Inner projections for two particles on a 4-sphere, with Rydberg-dressed repulsion

Two spin-½ fermions on the surface of a 4-sphere in ℝ⁵ have H = −½(∇₁² + ∇₂²) + V, with V = 100/(1 + r⁶) along the chord r, for unit radius. E is the second level of symmetry ³Dᵉ, whose states are functions of r times x₁y₁ − x₂y₂.

Bounds are rounded outwards (lower ones down, upper ones up). Gaps come from the printed numbers.

Write the state as f(r) times the free state with orbital momenta 0 and 2. On f, H = 5 + K + V, and means ⟨…⟩ have the weight r⁵(4 − r²)² on [0, 2]. Here Krᵏ = ¼k(k + 10) rᵏ − k(k + 4) rᵏ⁻², so Kr² = −12 + 6r², Kr³ = −21r + (39/4)r³ and Kr⁴ = −32r² + 14r⁴. Its levels are 0, 6, 14, 24, 36, … ⟨Krᵏ⟩ = 0 and ⟨r⟩ = 320/231 give ⟨r²⟩ = 2, ⟨r³⟩ = 1280/429, ⟨r⁴⟩ = 32/7, ⟨r⁵⟩ = 1024/143, ⟨r⁶⟩ = 80/7, ⟨r⁷⟩ = 4096/221, ⟨r⁸⟩ = 640/21, ⟨r⁹⟩ = 16384/323, ⟨r¹⁰⟩ = 256/3, ⟨r¹¹⟩ = 327680/2261, ⟨r¹²⟩ = 8192/33, ⟨r¹³⟩ = 1310720/3059 and ⟨r¹⁴⟩ = 8192/11.

Schwarz's inequality gives V ≥ |g⟩⟨g|/⟨g²/V⟩ for any g. Choosing g = (K − ε)f makes this weaker repulsion solvable: it lifts as many of K's levels above ε as the quadratic form G = ⟨fg⟩ + ⟨g²/V⟩ has negative directions. Try f = 1 − (1/2)r², with Kf = 6 − 3r² and 1/V = (1 + r⁶)/100:
⟨f²⟩ = ⟨1 − r² + (1/4)r⁴⟩ = 1 − 2 + 8/7 = 1/7
⟨(1 + r⁶)f²⟩ = ⟨1 − r² + (1/4)r⁴ + r⁶ − r⁸ + (1/4)r¹⁰⟩ = 17/7.
So G = (17/700)(ε − 6)² − (1/7)(ε − 6), negative from 6.000 to 11.882. Hence E − 5 ≥ 11.882.

At ε = 18.96, two of three levels must be lifted:
f = 1 − 0.9973r² + 0.2202r³ + 0.09224r⁴
g = −6.9924 − 4.6242r + 9.973328r² − 2.028042r³ − 0.4575104r⁴
⟨fg⟩ ≈ −0.3947
⟨g²/V⟩ ≈ 0.1535;
f = 1 − 7.428r² + 9.781r³ − 3.305r⁴
g = 70.176 − 205.401r + 202.02688r² − 90.08301r³ + 16.3928r⁴
⟨fg⟩ ≈ −1.89352
⟨g²/V⟩ ≈ 1.89240.
G ≈ [[−0.2412, −0.000587], [−0.000587, −0.00112]] is negative definite, so E − 5 ≥ 18.96. Bazley's projection on 2, 3, 4, 8 and 16 of K's eigenfunctions gives 14.000, 18.187, 19.327, 19.36041 and 19.360816485.

Building f from the first n of 1, r², r³, …, with Rayleigh–Ritz in the same, encloses E − 5. Gaps are relative to V's shift of this level, about 13.4.
n | lower | upper | gap | time
3 | 17.63 | 24.77 | 53% | 0.18 s
4 | 18.96 | 19.85 | 6.6% | 0.096 s
6 | 19.353 | 19.366 | 0.097% | 30 ms
8 | 19.36035 | 19.36100 | 0.0049% | 40 ms
12 | 19.3608135 | 19.3608172 | 2.8×10⁻⁵% | 80 ms
16 | 19.360816487 | 19.360816523 | 2.7×10⁻⁷% | 0.14 s
So 24.360816487 ≤ E ≤ 24.360816523.